Bounds on the spin states of a linear σ bridge between a t₂g³ ion with an empty e_g orbital and an e_g¹ ion

The cluster has seven orbitals and six electrons, with model parameters in eV:
- ion A: orbitals xz, yz, xy and z² at ε = −3.8, with z² raised by 2; U = 4, J = 0.8
- ligand L: orbital z at ε = 0; no interaction
- ion B: orbitals z² and x²−y² at ε = 0.4, with z² raised by 1; U = 4, J = 0.8
Each atom has Σ εᵢnᵢ + U Σ nᵢ↑nᵢ↓, plus Kanamori's (U − 5J/2)nᵢnⱼ − 2J Sᵢ·Sⱼ + J(c†ᵢ↑c†ᵢ↓cⱼ↓cⱼ↑ + h.c.) for each pair of its orbitals. The hopping −t Σσ (c†ᵢσ cⱼσ + h.c.) has t = 1.2 for A(z²)–L(z) and B(z²)–L(z).

E(S) is this finite model's lowest energy with total spin S, measured from −6.2 eV, the rounded minimum without hopping. Which spin is lowest, and how much of the Hilbert space does a proof need?

Bounds are rounded outwards (lower ones down, upper ones up, after a tiny safety margin that can shift even round values). Differences and percentages come from the printed numbers.

Write n(s) for an atom with n electrons and spin s. The atomic multiplets used below are
- A: 3(3/2) at −6.6; 3(1/2) at −4.2; 4(2) at −3.6; 4(1) at −0.4; 4(0) at 1.2; 5(3/2) at 5.8; 5(1/2) at 8.2
- L: 0 for any filling
- B: 1(1/2) at 0.4; 2(1) at 3.4; 2(0) at 5; 3(1/2) at 11.2

Sort the states of spin S into classes by the multiplet on each atom. If a state's parts have lengths xₖ, then ⟨H⟩ ≥ Σ fₖxₖ² − 2Σ τₖₗxₖxₗ, where fₖ is class k's atomic energy and τₖₗ, for l < k, is the norm of the hopping between two classes. So this comparison matrix's lowest eigenvalue bounds E(S) from below. H also conserves the parity of the electron count in each of {A(z²), L(z), B(z²)}, A(xz), A(yz), A(xy) and B(x²−y²), so each parity sector can have its own matrix, and E(S) is at least the least of their bounds. Numerically a lowest state lies in (even, odd, odd, odd, odd) for S = 1 and 2. There the matrix has 17 classes for S = 1 and 11 classes for S = 2.

class | A L B | f | τ to earlier rows, S = 1 | τ to earlier rows, S = 2 | x² at the bound, S = 1 | true weight
1 | 3(3/2) 2(0) 1(1/2) | 0 | – | – | 0.722 | 0.742
2 | 3(1/2) 2(0) 1(1/2) | 2.4 | – | no such state | 0.006 | <10⁻⁵
3 | 3(3/2) 1(1/2) 2(1) | 3 | 1.47 to 1 | 1.47 to 1 | 0.120 | 0.113
4 | 4(2) 1(1/2) 1(1/2) | 3 | 1.34 to 1 | 1.34 to 1 | 0.090 | 0.094
5 | 3(3/2) 1(1/2) 2(0) | 4.6 | 0.849 to 1 | 0.849 to 1 | 0.018 | 0.018
6 | 3(1/2) 1(1/2) 2(1) | 5.4 | 1.47 to 2 | – | 0.0008 | <10⁻⁵
7 | 4(2) 0(0) 2(1) | 6 | 1.20 to 3, 1.20 to 4 | 1.20 to 3, 1.20 to 4 | 0.011 | 0.010
8 | 4(1) 1(1/2) 1(1/2) | 6.2 | 1.04 to 1, 1.47 to 2 | 1.04 to 1 | 0.023 | 0.017
9 | 3(1/2) 1(1/2) 2(0) | 7 | 0.849 to 2 | no such state | 0.0001 | <10⁻⁵
10 | 4(2) 0(0) 2(0) | 7.6 | no such state | 1.20 to 4, 1.20 to 5 | – | –
11 | 4(0) 1(1/2) 1(1/2) | 7.8 | 0.849 to 2 | no such state | 0.00008 | <10⁻⁵
12 | 4(1) 0(0) 2(1) | 9.2 | 1.20 to 3, 1.20 to 6, 1.20 to 8 | 1.20 to 3, 1.20 to 6, 1.20 to 8 | 0.003 | 0.0006
13 | 3(3/2) 0(0) 3(1/2) | 10.8 | 1.47 to 3, 0.849 to 5 | 1.47 to 3, 0.849 to 5 | 0.003 | 0.003
14 | 4(0) 0(0) 2(1) | 10.8 | 1.20 to 6, 1.20 to 11 | no such state | 0.00001 | <10⁻⁵
15 | 4(1) 0(0) 2(0) | 10.8 | 1.20 to 5, 1.20 to 8, 1.20 to 9 | no such state | 0.0009 | 0.0006
16 | 5(3/2) 0(0) 1(1/2) | 12.4 | 1.34 to 4, 1.04 to 8 | 1.34 to 4, 1.04 to 8 | 0.002 | 0.002
17 | 3(1/2) 0(0) 3(1/2) | 13.2 | 1.47 to 6, 0.849 to 9 | no such state | 0.00001 | <10⁻⁵
18 | 5(1/2) 0(0) 1(1/2) | 14.8 | 1.47 to 8, 0.849 to 11 | no such state | 0.0002 | <10⁻⁵

With their entries unrounded, the matrices' lowest eigenvalues are at least −1.3941 and −1.3981. Next, keep all states below a cut in f. Alone they give an upper bound. Keeping their coupling to the rest, whose own block is replaced by floors from its comparison matrix, gives a lower bound. For S = 1 the cuts keep 1, 10, 100, 290 and 551 of 588 states. The last row is a verified diagonalization, and the others took 1.5 s in all.

method | E(1) | E(2)
classes by charge alone | ≥ −1.7749 | ≥ −1.8020
classes by multiplet | ≥ −1.3941 | ≥ −1.3981
classes by multiplet and parity | ≥ −1.3941 | ≥ −1.3981
cut at 1 eV | [−1.395, 0.001] | [−1.399, 0.001]
cut at 3 eV | [−1.395, 0.001] | [−1.399, 0.001]
cut at 6 eV | [−1.395, −1.093] | [−1.336, −1.093]
cut at 10 eV | [−1.3408, −1.2836] | [−1.3345, −1.2837]
cut at 16 eV | [−1.3408, −1.3407] | [−1.3345, −1.3344]
all states | [−1.34080, −1.34079] | [−1.33448, −1.33447]

For S = 1 the multiplet bound in the sector shown misses the last row's upper end by 0.05331 eV, or 4.0% of |E(1)|, which measures the gain from hopping. Making the true state's couplings between classes all negative changes nothing, so the slack comes from its parts not attaining the norms and floors. The ground state is a triplet, as the same diagonalization puts the spins not shown at or above 1.095 eV, and the quintet is 6.31 to 6.33 meV higher. Given its upper bound, the rows down to the cut at 6 eV already exclude the other spin shown. Comparing the bounds by multiplet and parity with each other would wrongly favour S = 2.

With every hopping scaled, the bound by multiplet and parity and a numerical eigenvector give these brackets.

factor | E(1) | E(2) | width/|E(1)|
0.25 | [−0.10172, −0.10133] | [−0.10182, −0.10125] | 0.38%
0.5 | [−0.3915, −0.3862] | [−0.3927, −0.3853] | 1.4%
1.5 | [−2.759, −2.588] | [−2.747, −2.575] | 6.6%
2 | [−4.339, −3.986] | [−4.274, −3.967] | 8.9%